Is there a gap in a qubit chain with the moves 001 ↔ 100 and 101 ↔ 110?

Each site of an infinite chain has the states |0⟩, |1⟩, and H = Σhᵢ, where hᵢ acts on 3 consecutive sites as P₁ + P₂ + P₃, with orthogonal projectors on
P₁: |001⟩ − 3|100⟩
P₂: |101⟩ − 2|110⟩
P₃: the span of |011⟩, |111⟩
Bound Δ, the infimum of the positive spectrum over all finite defects and domain walls between zero-energy states.

All bounds are rounded outwards (lower ones down, upper ones up). The percentage width comes from the printed bounds, as does the percentage after “at least”, which is rounded down.

The moves conserve the count N(1). Up to period 3, the repeating pattern on which no term acts is 0.

Upper bounds. H maps a finite defect in such patterns only to other shapes and positions of it, and any positive level among these is at least Δ (z is the Bloch phase per step, tried at ±1). A search of hundreds of defects for low levels gave this example:
- …000 1 000… only hops, in steps of 2. On it 10H = 10 − 3z − 3z⁻¹. At z = 1 this is 2/5.

On 4 sites, h₁+h₂ splits the strings on which it acts into connected classes:
0001 0100 (and 1 more with this spectrum): [[1,−3], [−3,9]]/10, eigenvalues 0, 1
0011 1001 1010 1100: [[11,−3,0,0], [−3,10,0,−3], [0,0,2,−4], [0,−3,−4,17]]/10, characteristic polynomial 500x⁴ − 2000x³ + 2545x² − 1090x + 81, eigenvalues 0.0931, 0.704, 1.30, 1.91
0101 0110: [[1,−2], [−2,9]]/5, characteristic polynomial 5x² − 10x + 1, eigenvalues (5 − 2√5)/5, (5 + 2√5)/5
0111 (and 1 more with this spectrum): 2
1011 1101 1110: [[6,−2,0], [−2,5,−2], [0,−2,9]]/5, eigenvalues 3/5, 7/5, 2

On 5 sites, h₁+h₂+h₃ has these lowest classes:
00001 00100 10000: [[1,−3,0], [−3,10,−3], [0,−3,9]]/10, eigenvalues 0, 7/10, 13/10
00010 01000: [[1,−3], [−3,9]]/10, eigenvalues 0, 1
00011 01001 01010 01100: [[11,−3,0,0], [−3,10,0,−3], [0,0,2,−4], [0,−3,−4,27]]/10, characteristic polynomial 500x⁴ − 2500x³ + 3695x² − 1805x + 182, eigenvalues 0.135, 0.722, 1.33, 2.81
00101 00110 10001 10010 10100 11000: [[3,−4,−3,0,0,0], [−4,19,0,−3,0,0], [−3,0,10,0,−3,0], [0,−3,0,10,0,−3], [0,0,−3,0,11,−4], [0,0,0,−3,−4,17]]/10, characteristic polynomial (10x − 7)(10x − 13)(500x⁴ − 2500x³ + 4005x² − 2095x + 162), eigenvalues 0.0929, 7/10, 0.849, 13/10, …
00111 10011 10101 10110 11001 11010 11100: [[21,−3,0,0,0,0,0], [−3,20,0,0,−3,0,0], [0,0,4,−4,−4,0,0], [0,0,−4,20,0,−4,0], [0,−3,−4,0,18,0,−3], [0,0,0,−4,0,10,−4], [0,0,0,0,−3,−4,27]]/10, eigenvalues 0.191, 0.813, 1.54, 1.93, …
01011 01101 01110: [[6,−2,0], [−2,10,−2], [0,−2,14]]/5, characteristic polynomial (x − 2)(25x² − 100x + 76), eigenvalues (10 − 2√6)/5, 2, (10 + 2√6)/5

A short certificate, checked exactly, is M = 0.4{h₁,h₂} + 0.55{h₂,h₃} + 0.05{h₃,h₄} + 0.6{h₁,h₃} + 0.4{h₂,h₄} + {h₁,h₄} + ΣᵢΣ_P aᵢ(P) Pᵢ ≥ 0, where h = ΣP:
projector | a₁, a₂, a₃, a₄ | 1 − Σa
P₁ | 0.13, 0.2, 0.29, 0.08 | 0.3
P₂ | −0.18, 0.2, 0.52, 0.16 | 0.3
P₃ | −0.12, 0.5, 0.29, 0.03 | 0.3
The anticommutators have total weight 1 at each distance up to 3, as in H², and farther terms commute and have products ≥ 0. So the translates of M add up to at most H² − 0.3H, and Δ ≥ 0.3.

Lower bounds. Let εₘ be the least nonzero level of m consecutive terms with open ends. Terms more than 2 apart commute, so their products are ≥ 0, and ‖h‖ ≤ 1. Squaring the block and adding its translates, as Knabe did, then gives Δ ≥ (mεₘ − 2²)/(m − 2), which no length below makes positive. More flexibly, a semidefinite program makes Σᵢⱼhᵢhⱼ/(m − |i − j|) − γΣhᵢ/m + Y⊗1 − 1⊗Y ≥ 0 on the block, where Y acts on the excited states of m − 1 terms, within each class of strings that they connect. Over all translates Y cancels and only distant products are missing, so H² ≥ γH and Δ ≥ γ.
m | largest matrix | εₘ ≥ | in the class of | unknowns in Y | γ | seconds
3 | 7 | 0.0928 | 00101 | 23 | 0.315 | 0.06
4 | 13 | 0.0940 | 000101 | 81 | 0.399999 | 0.09
5 | 24 | 0.0925 | 0000101 | – | not run | 0.02
6 | 46 | 0.0925 | 00000101 | – | not run | 0.02
7 | 86 | 0.0923 | 000000101 | – | not run | 0.05
8 | 166 | 0.0923 | 0000000101 | – | not run | 0.2
9 | 314 | 0.0922 | 00000000101 | – | not run | 0.3

What mattered at m = 4. Each version of that inequality is limited by a worst block state (uncertified), whose products at distance 0, 1, … add up to about the best γ, in units of its energy. With Y = 0 it has 1, 4, 44, 51% of its energy on successive terms, whereas Y forces equal shares.
version | % of its energy in the leading parts of h | products by distance | γ
Y = 0 | P₂: 52, P₃: 45, P₁: 3 | 1.000, −1.108, −0.124, ≈0 | none
no products beyond distance 2 | P₂: 65, P₃: 18, P₁: 17 | 1.000, −1.008, 0.340 | 0.332
full | P₁: 100 | 1.000, ≈0, −0.600, ≈0 | 0.399999

So 0.399999 ≤ Δ ≤ 2/5, a width of under 0.001% of the upper bound. The level ε₉ ≤ 0.0923, with ≈0, ≈0, ≈0, ≈0, <1, 1, 3, 48, 48% of its energy on successive terms, lies at least 76% below Δ: the ends put it inside the bulk gap.